A one-dimensional cluster A₂BC with contact forces

The real line holds two bosons A of mass 9, one particle B of mass 4 and a fixed centre C. H = Σpᵢ²/2mᵢ + Σgᵢⱼδ(xᵢ − xⱼ) over six pairs (ħ = 1), where g(AA) = −1, g(AB) = −4, g(AC) = −2 and g(BC) = 1. Is A₂BC stable, and where is the bottom E of its spectrum?

Decimal bounds, including those on the margin of stability, are rounded outwards (lower ones down, upper ones up). Percentages come from the printed bounds.

A pair of reduced mass μ has the cusp exp(−κ|x|), with κ = −μg: κ(AA) = 1 × 9/2 = 9/2, κ(AB) = 4 × 36/13 = 144/13, κ(AC) = 2 × 9 = 18 and κ(BC) = −1 × 4 = −4. So A₂ is bound at −½ × 9/2 × 1 = −9/4, AB is bound at −½ × 144/13 × 4 = −288/13 and AC is bound at −½ × 18 × 2 = −18.

Share each particle's kinetic energy equally among its attractive pairs (three for A, two for B), which then have reduced masses μ(AA) = 27/2, μ(AB) = 216/35 and μ(AC) = 27. Dropping the BC repulsion leaves E ≥ −Σμg²/2 = −29889/140 ≥ −213.4929.

Barta: E is at least the least Hψ/ψ of any positive ψ. The product ψ of the six cusps cancels every δ, and decays in each gap at the rate a = Σκ of the pairs spanning it. With vᵢ = −∂ᵢ ln ψ/mᵢ, the six orderings up to reflection have
ordering | a | v | Hψ/ψ = −Σ½mv² | probability
AABC | 873/26, 756/13, 32 | −97/26, −71/26, 85/13, 0 | −84681/1352 − 45369/1352 − 14450/169 = −122825/676 | 0.0730
AACB | 873/26, 756/13, 236/13 | −97/26, −71/26, 0, 59/13 | −84681/1352 − 45369/1352 − 6962/169 = −92873/676 | 0.1286
ABAC | 873/26, 769/26, 32 | −97/26, 1, −7/26, 0 | −84681/1352 − 2 − 441/1352 = −43913/676 | 0.1435
ABCA | 873/26, 769/26, 873/26 | −97/26, 1, 0, 97/26 | −84681/1352 − 2 − 84681/1352 = −86033/676 | 0.1367
ACAB | 873/26, 769/26, 236/13 | −97/26, 0, 33/26, 59/13 | −84681/1352 − 9801/1352 − 6962/169 = −75089/676 | 0.2529
BAAC | 236/13, 769/26, 32 | −59/13, −33/26, −7/26, 0 | −6962/169 − 9801/1352 − 441/1352 = −32969/676 | 0.2653
The least value, in AABC, proves E ≥ −122825/676 ≥ −181.6938. The probabilities go as 1/Πa, and averaging with their unrounded values gives E ≤ −98.6785.

The v need not be a gradient. Squaring ∂ᵢ + mᵢvᵢ proves E ≥ −max Σ½mv² whenever the separation speeds of two neighbours, before and after their exchange, add up to at least −2g: 2 for AA, 8 for AB, 4 for AC and −2 for BC. The centre C keeps v = 0. The optimum rounds to this, with v reversed and negated in mirror images.
ordering | v | Σ½mv²
AABC | −2.78, −1.78, 5.35, 0 | 106.2806
AACB | −3.51, −2.51, 0, 3.35 | 106.2359
ABAC | −4.7, −1.53, −0.66, 0 | 106.047
ABCA | −3.46, 1, 0, 3.34 | 106.0724
ACAB | −3.18, 0, 1.49, 5.03 | 106.09805
BAAC | −6.65, −1.82, −0.82, 0 | 106.3766
In ACAB, for instance, AC has 3.18 + 0.82 = 4 with CAAB, CA has 1.49 + 2.51 = 4 with AACB and AB has 3.54 + 4.46 = 8 with ACBA. Hence E ≥ −106.3766.

For an upper bound, let the rate in a gap depend freely on the two groups that it separates: a = 32.3 for A–ABC, 20 for B–A₂C, 38.7 for C–A₂B, 56 for A₂–BC and 33.2 for AB–AC.
ordering | probability | v | Σ½mv² | contacts Σga
AABC | 0.0792 | −323/90, −79/30, 4.325, 0 | 126.6 | −32.3 − 224 + 38.7 = −217.6
AACB | 0.1532 | −323/90, −79/30, 0, 5 | 139.2 | −32.3 − 112 + 20 = −124.3
ABAC | 0.1335 | −323/90, −0.225, −11/18, 0 | 59.74 | −129.2 − 132.8 − 77.4 = −339.4
ABCA | 0.1600 | −323/90, −0.225, 0, 323/90 | 116.0 | −129.2 + 33.2 − 64.6 = −160.6
ACAB | 0.2584 | −323/90, 0, 22/15, 5 | 117.6 | −64.6 − 66.4 − 80 = −211
BAAC | 0.2157 | −5, −22/15, −11/18, 0 | 61.36 | −80 − 33.2 − 77.4 = −190.6
The unrounded entries give E ≤ −101.4065, and sums of 3, 8 and 24 such functions, with identical particles told apart and then symmetrized, give −102.1799, −103.0329 and −103.2581 (1.3 s).

Against E ≤ −103.2581, relative gaps are 107% for shared kinetic energy, 76% for Barta and 2.8% for the unrounded v, whose bound is −106.1772 (10 ms). Dropping the BC repulsion lowers that to −117.503. Uncertified, the optimum's multipliers (and the trial state) give probability 0.277 (0.278) to ACAB, 0.158 (0.184) to BAAC and 0.171 (0.174) to AACB, the trial state's three likeliest orderings, while ⟨δ⟩ is 15.10 (14.90) for AA, 14.55 (14.16) for AB, 22.58 (22.37) for AC and 9.44 (11.19) for BC.

The same bound on the fragments gives thresholds of at least −59.6897 for C + A₂B, at least −46.6945 for B + A₂C, −522/13 for AB + AC, at least −38.3617 for A + ABC and −9/4 for A₂ + BC. So A₂BC is stable, by at least 43.5684, or about 42% of |E|.